A strict-correlation bound on the ground state of four electrons hopping on 9 sites of a square lattice

A finite lattice model has four spin-½ electrons, at most two per site. The sites are A (1,0), B (2,0), C (0,1), D (1,1), E (2,1), F (3,1), G (1,2), H (2,2), J (1,3):

    A B
  C D E F
    G H
    J

The softened Coulomb pair energy 200/√(r² + 2) is rounded to w = 115, 100, 82, 76, 63, 60, 58 at squared distances r² = 1, 2, 4, 5, 8, 9, 10. A pair on one site has w = 141. A uniform field, adding 34 per unit of the first coordinate, gives the rounded site energies v = A 34, B 68, C 0, D 34, E 68, F 102, G 34, H 68, J 34. With n_i counting the particles on site i, the Hamiltonian is Ĥ = T + Σ v_i n_i + W, where W is the total repulsion and T hops with amplitude −t = −30 along the bonds AB, AD, BE, CD, DE, DG, EF, EH, GH, GJ. E₀ is its lowest eigenvalue.

Bounds are rounded outwards (lower ones down, upper ones up). Gaps come from the printed numbers.

The pair energies are
    A   B   C   D   E   F   G   H   J
A 141 115 100 115 100  76  82  76  60
B     141  76 100 115 100  76  82  58
C         141 115  82  60 100  76  76
D             141 115  82 115 100  82
E                 141 115 100 115  76
F                     141  76 100  63
G                         141 115 115
H                             141 100
J                                 141

Upper bounds. Without hopping, a best configuration (list of occupied sites) is ACFJ, with repulsion 100 + 76 + 60 + 60 + 76 + 63 = 435 and site energy 170, so E₀ ≤ 605. A trial vector from diagonalizing 1296 states of least |S_z| gives E₀ ≤ 481.31, with ⟨n⟩ = A 0.48, B 0.45, C 0.98, D 0.39, E 0.36, F 0.09, G 0.27, H 0.13, J 0.86 (rounding makes them total 4.01). Gaps are relative to the 123.69 that hopping gains.

Lower bounds. For any potential u, Ĥ = (T + Σ (v_i + u_i) n_i) + (W − Σ u_i n_i). The first part describes free fermions, and is at least the sum of its lowest filled levels, which are rounded down here. The second is classical, and is at least its minimum over the 414 configurations.
1. Take u = 0. The filled levels sum to −2·38.89 − 2·2.68 = −83.14. The classical minimum is 433, at BCFJ. So E₀ ≥ 349.86 (gap 106%).
2. Take u = −v, which leaves bare hopping. The filled levels sum to −2·79.85 − 2·38.68 = −237.06. The classical minimum is 435 + 170 = 605, at ACFJ (tied with BCCJ). So E₀ ≥ 367.94 (gap 92%).
3. Take the mean field of the trial occupations, Σ_{j≠i} w_ij ⟨n_j⟩ + 70.5⟨n_i⟩, rounded and shifted: u = (56, 33, 34, 105, 69, 9, 93, 64, 0). The filled levels sum to 2·19.25 + 2·26.43 = 91.36. The classical minimum is 533 − 251 = 282, at AFGG. So E₀ ≥ 373.36 (gap 87%).
4. Maximize over u, which is Kohn–Sham theory with the strictly correlated functional, and round: u = (55, 29, 62, 104, 65, 0, 98, 59, 38). The filled levels sum to 2·33.85 + 2·58.01 = 183.72. The classical minimum is 494 − 220 = 274, at ACEJ (tied with ACHJ, ADGJ, BCDJ, BCGJ and CDFJ). So E₀ ≥ 457.72 (gap 19%).

Before u is rounded, mixtures of the free ground states and of the classical minima share one density, A 0.50, B 0.44, C 0.90, D 0.38, E 0.28, F 0.06, G 0.33, H 0.11, J 1.00 (uncertified). The gap of 23.59 has two sources: the trial vector lies 5.36 above step 4's sum of levels and 18.23 above its classical minimum. Eight of the vector's likeliest configurations are
configuration | repulsion W | Σu | W − Σu above its minimum | probability
ACEJ | 100 + 100 + 60 + 82 + 76 + 76 = 494 | 220 | 0 | 0.087
BCDJ | 76 + 100 + 58 + 115 + 76 + 82 = 507 | 233 | 0 | 0.075
ABCJ | 115 + 100 + 60 + 76 + 58 + 76 = 485 | 184 | 27 | 0.061
BCEJ | 76 + 115 + 58 + 82 + 76 + 76 = 483 | 194 | 15 | 0.058
ACDJ | 100 + 115 + 60 + 115 + 76 + 82 = 548 | 259 | 15 | 0.057
CDEJ | 115 + 82 + 76 + 115 + 82 + 76 = 546 | 269 | 3 | 0.048
BCGJ | 76 + 76 + 58 + 100 + 76 + 115 = 501 | 227 | 0 | 0.036
ACHJ | 100 + 76 + 60 + 76 + 76 + 100 = 488 | 214 | 0 | 0.033

Changing the hopping, with u optimized anew and each gap relative to that hopping's gain:
t | E₀ ≥, with u = 0 | E₀ ≥, best u | E₀ ≤ | gap
2 | 494.1 | 602.23 | 604.35 | 326%
8 | 470.0 | 583.55 | 594.16 | 98%
20 | 409.3 | 517.43 | 539.07 | 33%
30 | 349.8 | 457.72 | 481.31 | 19%
80 | −16.6 | 94.53 | 128.06 | 7.0%
200 | −957.3 | −837.96 | −805.22 | 2.3%